Dicke model of 20 + 50 qubits

Qubits with Pauli matrices X, Y, Z form groups of N = 20 and 50, and Σₛ sums over group s. They couple to an untruncated mode through q = a + a† and yₛ = ΣₛXᵢ/√Nₛ. In units of a's quantum,
H = a†a + 0.125Σ₁Zᵢ + Σ₂Zᵢ + 0.5qy₁ + 0.5qy₂.
Enclose the ground energy E over all spin sectors, and ⟨q²⟩.

Bounds are rounded outwards (lower ones down, upper ones up), and product states' energies are rounded up. Gaps come from the printed numbers.

With |A|² = A†A, a†a = |a − a†|²/4 + q²/4 − 1/2, so the commuting coordinates x = (q, y₁, y₂) have the potential xᵀKx/4, with K = [1, 1, 1; 1, 0, 0; 1, 0, 0]. The qubits' splittings are Δ = 0.25, 2. If each group were an oscillator (Holstein–Primakoff), the squared frequencies would be the eigenvalues of diag(1, 0.25, 2)(K + diag(0, 0.25, 2)), so z³ − 5.0625z² + 2.0625z + 0.875 = 0 and z ≈ −0.256, 0.749, 4.57. A negative root means that ⟨X⟩ = 0 is unstable at large N, so there is no estimate. A product state with ⟨X⟩ = 0.99, 0.486, and each mode in its best Gaussian state, gives E ≤ −59.5110. Ritz's method on 7936 permutation-symmetric states about it gives E ≤ −59.5787, a gain of C ≈ 0.0677.

From below, subtract |A|²/4 for one operator A on each mode and each qubit, as if the ground state were a Gaussian in x.
For a: A = (a − a†) + 0.893q + 1.285y₁ + 0.387y₂. Its commutator leaves (0.893 − 1)/2 = −0.0535.
For a qubit of group 1: A = −icY + 1.332(X − y₁/√20) + (0.039q + 0.078y₁ − 0.008y₂)/√20. Its own X has the weight 1.332 + (0.078 − 1.332)/20 = 1.2693, so c = 0.25/1.2693 ≈ 0.19696 makes the commutator supply 0.125Z. In the sum over the group, Σ(X − y/√N)² = N − y² and its cross terms cancel, so the group costs 20(c² + 1.332²)/4 ≤ 9.0651.
For a qubit of group 2: A = −icY + 1.515(X − y₂/√50) + (0.447q − 0.339y₁ + 1.463y₂)/√50. Its own X has the weight 1.515 + (1.463 − 1.515)/50 = 1.51396, so c = 2/1.51396 ≈ 1.32104, and the cost is 50(c² + 1.515²)/4 ≤ 50.5047.
Let W's rows be the linear forms in x that end each A. What is left of K is
K + diag(0, 1.332², 1.515²) − WᵀW = [0.001221, 0.000986, 0.00076; 0.000986, 0.001994, −0.000714; 0.00076, −0.000714, 0.005023].
That is positive semidefinite, with the nonzero pivots 0.0012, 0.0012, 0.0031, so E ≥ −0.0535 − 9.0651 − 50.5047 = −59.6233.

With more digits, and with parts of W left out:
restriction | lower bound | gap/C | time
no x in the mode's A (adiabatic) | −60.012 | 6.4 | 20 ms
W diagonal | −60.890 | 19 | 20 ms
no q in the qubits' A | −59.749 | 2.5 | 20 ms
no y in the mode's A | −60.008 | 6.3 | 20 ms
no restriction | −59.6113 | 0.48 | 20 ms

Re-optimized squares give H + 0.01q² ≥ −59.0188 and H − 0.01q² ≥ −60.2796. Subtracting E ≤ −59.5787 and dividing shows 55.99 ≤ ⟨q²⟩ ≤ 70.09 in the ground state, where a's vacuum has 1.

With one thing changed, and C taken afresh in each row:
change | product state's ⟨X⟩ | its energy | oscillator estimate | E | gap/C
mode–qubit couplings × 0.25 | 0, 0 | −52.5000000 | −52.5192283 | [−52.5191659, −52.5191574] | 4.4e-4
× 0.5 | 0.484, 0.044 | −52.5222 | unstable | [−52.6349, −52.6259] | 0.087
× 0.75 | 0.947, 0.226 | −54.294 | unstable | [−54.385, −54.353] | 0.54
× 1.5 | 0.999, 0.859 | −88.219 | unstable | [−88.319, −88.251] | 2.1
× 2 | 1, 0.954 | −140.832 | unstable | [−140.940, −140.875] | 1.5
each N × 4 | 0.99, 0.486 | −238.044 | unstable | [−238.144, −238.111] | 0.49
each N × 20 | 0.99, 0.486 | −1190.221 | unstable | [−1190.321, −1190.288] | 0.49